Sturm sequences for two spins 3 in opposite fields

Two spins 3 with total Sᶻ = 0 have H = JS₁ᶻS₂ᶻ + b(S₁ᶻ − S₂ᶻ) + g(S₁⁺S₂⁻ + h.c.). Enclose the two lowest levels E₀ and E₁ for
  (a) J = −1, b = 2, g = 3
  (b) J = −1, b = −1, g = 1
  (c) J = 2, b = 2, g = 3
  (d) J = 3, b = 4, g = 1

Bounds are rounded outwards (lower ones down, upper ones up). Percentages come from the rounded numbers as printed, and are rounded up.

(a) In the states with S₁ᶻ = k − 3, for k = 0 to 6, H is tridiagonal, and the squared element from k to k + 1 is cₖ = g²(k + 1)²(6 − k)². The diagonal is d = (−3, −4, −3, 0, 5, 12, 21), and c = (324, 900, 1296, 1296, 900, 324). With √c ≤ (18, 30, 36, 36, 30, 18), Gershgorin gives E₀ ≥ −72. Gaussian elimination writes H − E as a sum of squares, weighted by the pivots q₀ = d₀ − E and qₖ₊₁ = dₖ₊₁ − E − cₖ/qₖ. By Sylvester's law of inertia, as many are negative as there are levels below E. They are exact fractions, shown rounded:
E | pivots (rounded) | levels below E
−60 | 57.00, 50.32, 39.11, 26.87, 16.76, 18.30, 63.29 | 0
−59 | 56.00, 49.21, 37.71, 24.63, 11.39, −8.01, 120.47 | 1
−33 | 30.00, 18.20, −19.45, 99.63, 24.99, 8.99, 17.95 | 1
−32 | 29.00, 16.83, −24.48, 84.93, 21.74, 2.60, −71.45 | 2
So −60 < E₀ < −59 and −33 < E₁ < −32. E₁ − E₀ is 27 to within 3.8%.

(b) The diagonal is d = (15, 8, 3, 0, −1, 0, 3), and c = (36, 100, 144, 144, 100, 36). With √c ≤ (6, 10, 12, 12, 10, 6), Gershgorin gives E₀ ≥ −24.
E | pivots (rounded) | levels below E
−19.3 | 34.30, 26.25, 18.49, 11.51, 5.79, 2.03, 4.60 | 0
−19.2 | 34.20, 26.15, 18.38, 11.36, 5.53, 1.11, −10.24 | 1
−9.1 | 24.10, 15.61, 5.69, −16.20, 16.99, 3.21, 0.90 | 1
−9 | 24.00, 15.50, 5.55, −16.95, 16.49, 2.94, −0.26 | 2
So −19.3 < E₀ < −19.2 and −9.1 < E₁ < −9. E₁ − E₀ is 10.2 to within 1.0%.

(c) The diagonal is d = (−30, −16, −6, 0, 2, 0, −6), and c = (324, 900, 1296, 1296, 900, 324). With √c ≤ (18, 30, 36, 36, 30, 18), Gershgorin gives E₀ ≥ −72.
E | pivots (rounded) | levels below E
−63.8 | 33.80, 38.21, 34.25, 25.96, 15.88, 7.11, 12.21 | 0
−63.7 | 33.70, 38.09, 34.07, 25.66, 15.19, 4.46, −14.93 | 1
−44.8 | 14.80, 6.91, −91.48, 58.97, 24.82, 8.54, 0.87 | 1
−44.7 | 14.70, 6.66, −96.45, 58.14, 24.41, 7.83, −2.70 | 2
So −63.8 < E₀ < −63.7 and −44.8 < E₁ < −44.7. E₁ − E₀ is 19 to within 0.6%.

(d) The diagonal is d = (−51, −28, −11, 0, 5, 4, −3), and c = (36, 100, 144, 144, 100, 36). With √c ≤ (6, 10, 12, 12, 10, 6), Gershgorin gives E₀ ≥ −57.
E | pivots (rounded) | levels below E
−52.7 | 1.70, 3.52, 13.32, 41.89, 54.26, 54.86, 49.04 | 0
−52.6 | 1.60, 2.10, −6.02, 76.52, 55.72, 54.81, 48.94 | 1
−32.3 | −18.70, 6.23, 5.24, 4.80, 7.29, 22.58, 27.71 | 1
−32.2 | −18.80, 6.11, 4.85, 2.49, −20.68, 41.03, 28.32 | 2
So −52.7 < E₀ < −52.6 and −32.3 < E₁ < −32.2. E₁ − E₀ is 20.4 to within 0.5%.